Beyond T2 with three-electron density matrices: HSOH with its H1–O–S–H2 dihedral at 30°, (6e, 6o)

The model geometry is C1, with these bond lengths in Å: S–O 1.67; O–H1 0.97; S–H2 1.36. Angles: H1–O–S 107°, H2–S–O 99°. Dihedral: H1–O–S–H2 −93°. From there the two halves turn rigidly about S–O, until the dihedral H1–O–S–H2 is 30°. H is the Coulomb Hamiltonian of 6 electrons in the 6 natural orbitals of a singlet CASSCF/cc-pVDZ solution, with 10 inner orbitals kept full. This finite model is defined by its integrals in double precision, and its lower bounds say nothing about the continuum.

Orbitals (main atomic weights):
1: σ(O–H1, S–H2); S 3p 34%, O 2p 30%, H2 1s 20%
2: σ(O–H1, S–H2); O 2p 40%, H 1s 36%
3: σ(S–O); O 2p 59%, S 3p 32%
4: σ*(S–O); S 3p 43%, O 2p 25%, non-valence 11%
5: σ*(O–H1, S–H2); H1 1s 35%, S 3p 21%, O 2p 19%
6: σ*(O–H1, S–H2); H2 1s 28%, S 3p 24%, H1 1s 24%, non-valence 10%

The determinant Φ with occupations |222000⟩ lies at −473.5119 hartree. E is H's lowest singlet eigenvalue, in millihartree (mEh) from there, and −E will be called the correlation energy. How much of the gap that the two-electron conditions leave do the four three-electron conditions close, and which of them matter?

Energy bounds are rounded outwards (lower ones down, upper ones up). The gaps and percentages that follow come from the printed numbers.

⟨H⟩ is linear in the one- and two-electron density matrices (the moments), so its minimum under conditions that every state obeys is a lower bound, here certified in interval arithmetic. The minimizing moments are called the optimum. With annihilators a, occupations n = a†a and their total N, ⟨B†B⟩ ≥ 0 for any linear combination B of monomials aa (D), a†a† (Q) or a†a (G). For aaa (T1) or a†aa (T2), the three-electron terms cancel in ⟨B†B + BB†⟩ ≥ 0. The moments are spin-invariant, and obey the sum rules ⟨X(N − 6)⟩ = ⟨XS_z⟩ = 0 for X = 1 or a†a.

Full CI (175 singlet functions) gives a state Ψ with the leading weights |222000⟩ 0.961, |220200⟩ 0.0097, |112011⟩ 0.0068, |211110⟩ 0.0030, |202020⟩ 0.0028, |022002⟩ 0.0020. Ψ proves E ≤ −73.5606 and is numerically exact, so a lower bound's gap to that is its own slack. With two-electron moments alone:
conditions | E ≥ | gap | gap over −E | seconds
DQG | −76.48 | 2.9194 | 4.0% | 0.2
DQG+T1 | −74.250 | 0.6894 | 0.94% | 0.3
DQG+T1+T2 | −73.6982 | 0.1376 | 0.19% | 1.8

T1 and T2 each ask only that a sum of two squares be positive. With three-electron moments as further unknowns, each square can be held positive alone: ⟨B†B⟩ ≥ 0 for B of type aaa (D3) and a†a†a† (Q3), which add up to T1, and a†aa (E3) and a†a†a (F3), which add up to T2. The sum rules, now also with X = a†a†aa, tie the 20 electron triples to the 15 pairs. The unknowns grow from 372 to 3,067, and the new conditions are matrices of these sizes.
operators | size
D3, Q3, spin 1/2 | 70
D3, Q3, spin 3/2 | 20
E3, F3, spin 1/2 | 216
E3, F3, spin 3/2 | 90

Each line below adds some of them to DQG+T1+T2. An eigenvalue is the least value of a condition's mean square over B with coefficients of norm 1, and the last column has those below −10⁻⁵ of the conditions left out, at the optimum found. That optimum is uncertified. Its three-electron moments do not enter ⟨H⟩ and need not be unique, so one violated inequality can sometimes be mended at no cost, even where the whole condition cannot.
added | E ≥ | gap over −E | share of the DQG+T1+T2 gap closed | seconds | eigenvalues
D3 and Q3 | −73.6982 | 0.19% | 0% | 24 | E3 −0.00076, F3 −0.00082
E3 | −73.5635 | 0.0039% | 98% | 29 | Q3 −0.00007, F3 −0.00011
F3 | −73.5638 | 0.0044% | 98% | 29 | D3 −0.00006, E3 −0.00008
E3 and F3 | −73.5611 | 0.00068% | 99.6% | 36 | –
all four | −73.5611 | 0.00068% | 99.6% | 39 | –

With D3 and Q3, the optimum violates F3, for example on orbitals 2 [σ(O–H1, S–H2)], 3 [σ(S–O)] and 4 [σ*(S–O)]. Take B₁ = a†₂↑a†₄↑a₃↓ and B₂ = a†₂↑a†₃↑a₄↓.
rounded mean of | Ψ | optimum
B₁†B₁ = (1−n₂↑)n₃↓(1−n₄↑) = n₃↓ − n₂↑n₃↓ − n₃↓n₄↑ + n₂↑n₃↓n₄↑ | 0.009034 | 0.009021
B₂†B₂ = (1−n₂↑)(1−n₃↑)n₄↓ | 0.000202 | 0.000114
B₁†B₂ = −(1−n₂↑)a†₃↑a†₃↓a₄↓a₄↑ | 0.001234 | 0.001051
In the last column the cross term's size exceeds the Cauchy–Schwarz limit √(0.009021×0.000114) = 0.001014. For B = B₁ − 8B₂, ⟨B†B⟩ = 0.009021 + 64×0.000114 − 16×0.001051 = −0.000499, against 0.002218 in Ψ. T2 lets this pass, because the optimum's ⟨BB†⟩ is about 60, which makes up for it. Imposing this 2×2 block alone gains next to nothing.

The optima can be compared with Ψ. In this selection, n with no arrow counts both spins, and S is an orbital's spin.
rounded mean of | Ψ | all four | DQG+T1+T2 | DQG
n₁ | 1.979 | 1.979 | 1.979 | 1.977
n₂ | 1.975 | 1.975 | 1.974 | 1.973
n₃ | 1.967 | 1.967 | 1.967 | 1.966
n₄ | 0.033 | 0.033 | 0.033 | 0.034
n₅ | 0.024 | 0.024 | 0.024 | 0.026
n₆ | 0.022 | 0.022 | 0.023 | 0.024
a†₄↑a†₄↓a₃↓a₃↑ | −0.099 | −0.099 | −0.099 | −0.102
a†₅↑a†₅↓a₂↓a₂↑ | −0.053 | −0.053 | −0.054 | −0.057
a†₆↑a†₆↓a₁↓a₁↑ | −0.046 | −0.046 | −0.046 | −0.051
S₁·S₂ | −0.006 | −0.006 | −0.006 | −0.006
S₅·S₆ | −0.006 | −0.006 | −0.006 | −0.006

So −73.5611 ≤ E ≤ −73.5606. The three-electron conditions close the gap to 0.0005 mEh, for 22 times the run time.